Driven Jaynes–Cummings model: seventh level of a sector

A doublet (σz = ±1, σ₊ = σ₋† = |↑⟩⟨↓|) couples to an untruncated oscillator a. In units of a's quantum,
H = a†a + 0.5σz + 1.5(aσ₊ + a†σ₋) + 0.25(σ₊ + σ₋).
Enclose the seventh-lowest eigenvalue E among the states that H connects to |0,↓⟩ (no quanta).

Bounds are rounded outwards (lower ones down, upper ones up). Gaps come from the printed numbers.

aσ₊ annihilates |0,↓⟩, and σ₊ and a†σ₋ alternately generate |0,↓⟩, |0,↑⟩, |1,↓⟩, |1,↑⟩, |2,↓⟩, …. In this chain d(n) = ⟨n|H|n⟩ and β(n) = ⟨n−1|H|n⟩², counting sites from 0.
|j,↓⟩: d(2j) = j − 0.5, β(2j) = 2.25j.
|j,↑⟩: d(2j+1) = j + 0.5, β(2j+1) = 0.0625.
Thus d = −0.5, 0.5, 0.5, 1.5, 1.5, 2.5, 2.5, 3.5, … and β = 0, 0.0625, 2.25, 0.0625, 4.5, 0.0625, 6.75, 0.0625, ….

For any weight q > 0, a link can lower the energy by at most qψ(n)² + (β/q)ψ(n−1)², by a completed square. So H ≥ diag R, with R(n) = d(n) − q(n) − β(n+1)/q(n+1) and q(0) = 0. For the tail, q(2j) = 0.5j and q(2j+1) = 0.125 give
R(2j) = j − 0.5 − 0.5j − 0.5 = 0.5j − 1,
R(2j+1) = j + 0.5 − 0.125 − 4.5 = j − 4.125.
Beyond site 16, R(n) ≥ R(18) = 3.5 ≥ x = 1.821, so there the pivots of H − x, eliminated inwards by p(n) = d(n) − x − β(n+1)/p(n+1), are at least q(n). From q(17) = 0.125, rounding down:
p(16): 5.679 − 0.0625/0.125 → 5.179
p(15): 5.679 − 18/5.179 → 2.203
p(14): 4.679 − 0.0625/2.203 → 4.65
p(13): 4.679 − 15.75/4.65 → 1.291
p(12): 3.679 − 0.0625/1.291 → 3.63
p(11): 3.679 − 13.5/3.63 → −0.041
p(10): 2.679 + 0.0625/0.041 → 4.203
p(9): 2.679 − 11.25/4.203 → 0.002
p(8): 1.679 − 0.0625/0.002 → −29.571
p(7): 1.679 + 9/29.571 → 1.983
p(6): 0.679 − 0.0625/1.983 → 0.647
p(5): 0.679 − 6.75/0.647 → −9.754
p(4): −0.321 + 0.0625/9.754 → −0.315
p(3): −0.321 + 4.5/0.315 → 13.964
p(2): −1.321 − 0.0625/13.964 → −1.326
p(1): −1.321 + 2.25/1.326 → 0.375
p(0): −2.321 − 0.0625/0.375 → −2.488
With six negative pivots, Sylvester's law of inertia allows at most six levels below x, so E ≥ 1.821.

Cutting the chain after site 16 can only raise each level (Ritz). At x = 1.823, rounding up:
p(16): 5.677 → 5.677
p(15): 5.677 − 18/5.677 → 2.507
p(14): 4.677 − 0.0625/2.507 → 4.653
p(13): 4.677 − 15.75/4.653 → 1.293
p(12): 3.677 − 0.0625/1.293 → 3.629
p(11): 3.677 − 13.5/3.629 → −0.043
p(10): 2.677 + 0.0625/0.043 → 4.131
p(9): 2.677 − 11.25/4.131 → −0.046
p(8): 1.677 + 0.0625/0.046 → 3.036
p(7): 1.677 − 9/3.036 → −1.287
p(6): 0.677 + 0.0625/1.287 → 0.726
p(5): 0.677 − 6.75/0.726 → −8.62
p(4): −0.323 + 0.0625/8.62 → −0.315
p(3): −0.323 + 4.5/0.315 → 13.963
p(2): −1.323 − 0.0625/13.963 → −1.327
p(1): −1.323 + 2.25/1.327 → 0.373
p(0): −2.323 − 0.0625/0.373 → −2.49
Seven are negative, so E < 1.823.

Likewise, with more digits and enough sites to converge, for levels 1 to 8:
level | uncoupled | lower | upper
1 | −0.5 | −1.0907 | −1.0906
2 | 0.5 | −0.6394 | −0.6393
3 | 0.5 | −0.4458 | −0.4457
4 | 1.5 | −0.1008 | −0.1007
5 | 1.5 | 0.4963 | 0.4964
6 | 2.5 | 1.1422 | 1.1423
7 | 2.5 | 1.8221 | 1.8222
8 | 3.5 | 2.0088 | 2.0089
Levels 7 and 8 stay at least 0.186 apart.

Levels 6 to 8 have the mean spacing D ≈ 0.433. Each row is a separate certificate, whose pivots keep more digits than the worked ones.
last site kept | lower (pivots) | upper (chain cut there) | gap/D | time
6 | −1.13 (tail) | 5.12 | 14 | 3 ms
8 | −0.13 (tail) | 3.63 | 8.7 | 3 ms
10 | 0.87 (tail) | 2.01 | 2.6 | 3 ms
12 | 1.59 | 1.85 | 0.60 | 3 ms
15 | 1.82182 | 1.82238 | 0.0013 | 3 ms
18 | 1.822193365 | 1.822193456 | 2.1e-7 | 4 ms
(tail): set by the least R further out.

The uncertified eigenvector's largest weights are 47% on |6,↓⟩ and 46% on |5,↑⟩, with ⟨a†a⟩ ≈ 5.50 and ⟨σz⟩ ≈ 0.001.